Contact forces on a line: energy bounds for AABBC with masses 2 : 2 : 1

Particles on a continuous line, at zero total momentum, have H = Σpᵢ²/2mᵢ − Σgᵢⱼ δ(xᵢ − xⱼ), with ħ = 1, masses m_A = 2, m_B = 2 and m_C = 1, and couplings g_AA = 0, g_AB = 1, g_AC = 3, g_BB = 0 and g_BC = 2. Like particles are bosons. Bound the bottom E of the spectrum of AABBC, and test its stability.

Bounds given as decimals are rounded outwards (lower ones down, upper ones up), and decimal values of ε down. Percentages come from the printed numbers.

Pairs. If the kinetic energy is shared out as Σaᵢⱼpᵢⱼ², with pᵢⱼ conjugate to xᵢ − xⱼ, each attractive pair contributes at least −g²/4a. With μ the reduced mass, the naive a = 1/(8μ) drops the pairs' overall motion, and Hall and Post's a = (mᵢ + mⱼ)/(2μΣm) does not. Their optimized version also mixes spectators' momenta into each pᵢⱼ (particles are numbered alphabetically). Percentages are gaps to the best upper bound, relative to its size.
The attractive pairs AB, AC and BC get a = (1/8, 3/16, 3/16) and E ≥ 4 × (−2) + 2 × (−12) + 2 × (−16/3) = −128/3 (147%), or a = (2/9, 1/4, 1/4) and E ≥ 4 × (−9/8) + 2 × (−9) + 2 × (−4) = −61/2 (77%). With p₁₃ = (p₁ − p₃)/2 + (1/94)p₂ + (13/141)p₄ + (7/94)p₅, p₁₅ = (p₁ − p₅)/2 − (5/59)p₂ − (1/118)(p₃ + p₄) and p₃₅ = (p₃ − p₅)/2 − (23/278)(p₁ + p₂) − (14/139)p₄, the shares can be a = (0.17795, 0.48098, 0.34467), rounded down, and E ≥ −20.78 (21%).

Orderings. Cut space into the orderings of the particles, and split each contact's g into shares y and y′ for the two orderings that meet there. In one ordering, give the particles numbers u that step up by y from left to right. Completing the squares |∂ᵢΨ + 2mᵢuᵢΨ|², with Σmu shifted to 0, absorbs those shares and leaves the energy ε = −2[Σmu² − (Σmu)²/Σm], so E ≥ min ε. One choice is y = g/2. Another is Barta's, 2mᵢuᵢ = −∂ᵢ ln ψ for ψ = exp(−Σκᵢⱼ|xᵢ − xⱼ|) with κ = μg, and then ε is ψ's local energy. Mirror images are counted together.
Here κ = 0 (AA), 1 (AB), 2 (AC), 0 (BB) and 4/3 (BC).
ordering | ε for y = g/2 | 2mu from ψ | its ε
AABBC | −34/9 | −4, −4, 2/3, 2/3, 20/3 | −274/9
AABCB | −18 | −4, −4, 2/3, 4, 10/3 | −170/9
AACBB | −226/9 | −4, −4, 4/3, 10/3, 10/3 | −130/9
ABABC | −94/9 | −4, −4/3, −2, 2/3, 20/3 | −250/9
ABACB | −286/9 | −4, −4/3, −2, 4, 10/3 | −146/9
ABBAC | −82/9 | −4, −4/3, −4/3, 0, 20/3 | −244/9
ABBCA | −202/9 | −4, −4/3, −4/3, 8/3, 4 | −112/9
ABCAB | −334/9 | −4, −4/3, 0, 2, 10/3 | −74/9
ABCBA | −26 | −4, −4/3, 0, 4/3, 4 | −80/9
ACABB | −322/9 | −4, −8/3, 0, 10/3, 10/3 | −118/9
ACBAB | −30 | −4, −8/3, 4/3, 2, 10/3 | −106/9
BAABC | −6 | −10/3, −2, −2, 2/3, 20/3 | −244/9
BAACB | −214/9 | −10/3, −2, −2, 4, 10/3 | −140/9
BABAC | −14 | −10/3, −2, −4/3, 0, 20/3 | −238/9
BACAB | −50 | −10/3, −2, 0, 2, 10/3 | −68/9
BBAAC | −58/9 | −10/3, −10/3, 0, 0, 20/3 | −250/9
Halving is limited by BACAB, where u = (0, 1/2, 2, 7/2, 4) and E ≥ −2[61 − 18²/9] = −50 (190%). Barta's choice is limited by AABBC, and gives E ≥ −274/9 (77%).

Best shares. Maximizing min ε, with y + y′ ≥ g at each contact, is a convex problem, whose solution is rounded here. The last column compares its multipliers with the orderings' probabilities in the best one-term trial state, each rounded so that they add up to 1.
ordering | y | ε | probability
AABBC | 0, 0.92, 0, 2.38 | −17.73 | 0.054 / 0.040
AABCB | 0, 0.91, 1.61, −0.38 | −17.82 | 0.058 / 0.056
AACBB | 0, 1.67, 0.39, 0 | −17.71 | 0.059 / 0.060
ABABC | 0.55, 0.08, 0.53, 2.34 | −17.82 | 0.067 / 0.052
ABACB | 0.55, 0.09, 2.03, −0.34 | −17.87 | 0.069 / 0.073
ABBAC | 0.65, 0, 0.47, 2.41 | −17.76 | 0.069 / 0.056
ABBCA | 0.71, 0, 1.37, 0.59 | −17.81 | 0.059 / 0.067
ABCAB | 0.64, 0.62, 0.97, 0.28 | −17.80 | 0.068 / 0.086
ABCBA | 0.72, 0.63, 0.63, 0.72 | −17.76 | 0.030 / 0.037
ACABB | 0.4, 1.33, 0.65, 0 | −17.83 | 0.064 / 0.071
ACBAB | 0.5, 1.38, 0.35, 0.29 | −17.86 | 0.068 / 0.079
BAABC | 0.45, 0, 0.65, 2.33 | −17.73 | 0.073 / 0.061
BAACB | 0.45, 0, 2.14, −0.33 | −17.83 | 0.075 / 0.086
BABAC | 0.35, 0.27, 0.35, 2.5 | −17.87 | 0.078 / 0.066
BACAB | 0.36, 0.86, 0.86, 0.36 | −17.83 | 0.037 / 0.051
BBAAC | 0, 0.73, 0, 2.6 | −17.77 | 0.072 / 0.059
So E ≥ −17.87, and with six decimals in y, E ≥ −17.80 (3.2%, 0.1 s).

Upper bounds. The state exp(−Σ c × gap between neighbours) is continuous if each rate c depends only on the two groups that the gap separates, and an ordering then has weight Π1/c, as does its mirror image.
Barta's ψ has c = 4 (A|ABBC), 10/3 (B|AABC), 20/3 (C|AABB), 8 (AA|BBC), 16/3 (AB|ABC), 20/3 (AC|ABB), 20/3 (BB|AAC) and 22/3 (BC|AAB), and the weighted mean of its ε gives E ≤ −16.39. Rates (4.7, 4, 5.6, 8.2, 6.3, 6.9, 7, 7.4) give −17.11, and a sum of six such terms gives −17.24 (13 s).

Result. The same method bounds the fragments, whose energies are the break-up thresholds. For the whole cluster, −17.80 ≤ E ≤ −17.24. The thresholds obey E(AABC) ≥ −12.07, E(ABBC) ≥ −9.83, E(AAC) + E(BB) ≥ −6.88 and E(ABC) + E(AB) ≥ −6.73, and the rest are no lower than the last, so AABBC is stable by at least 5.1.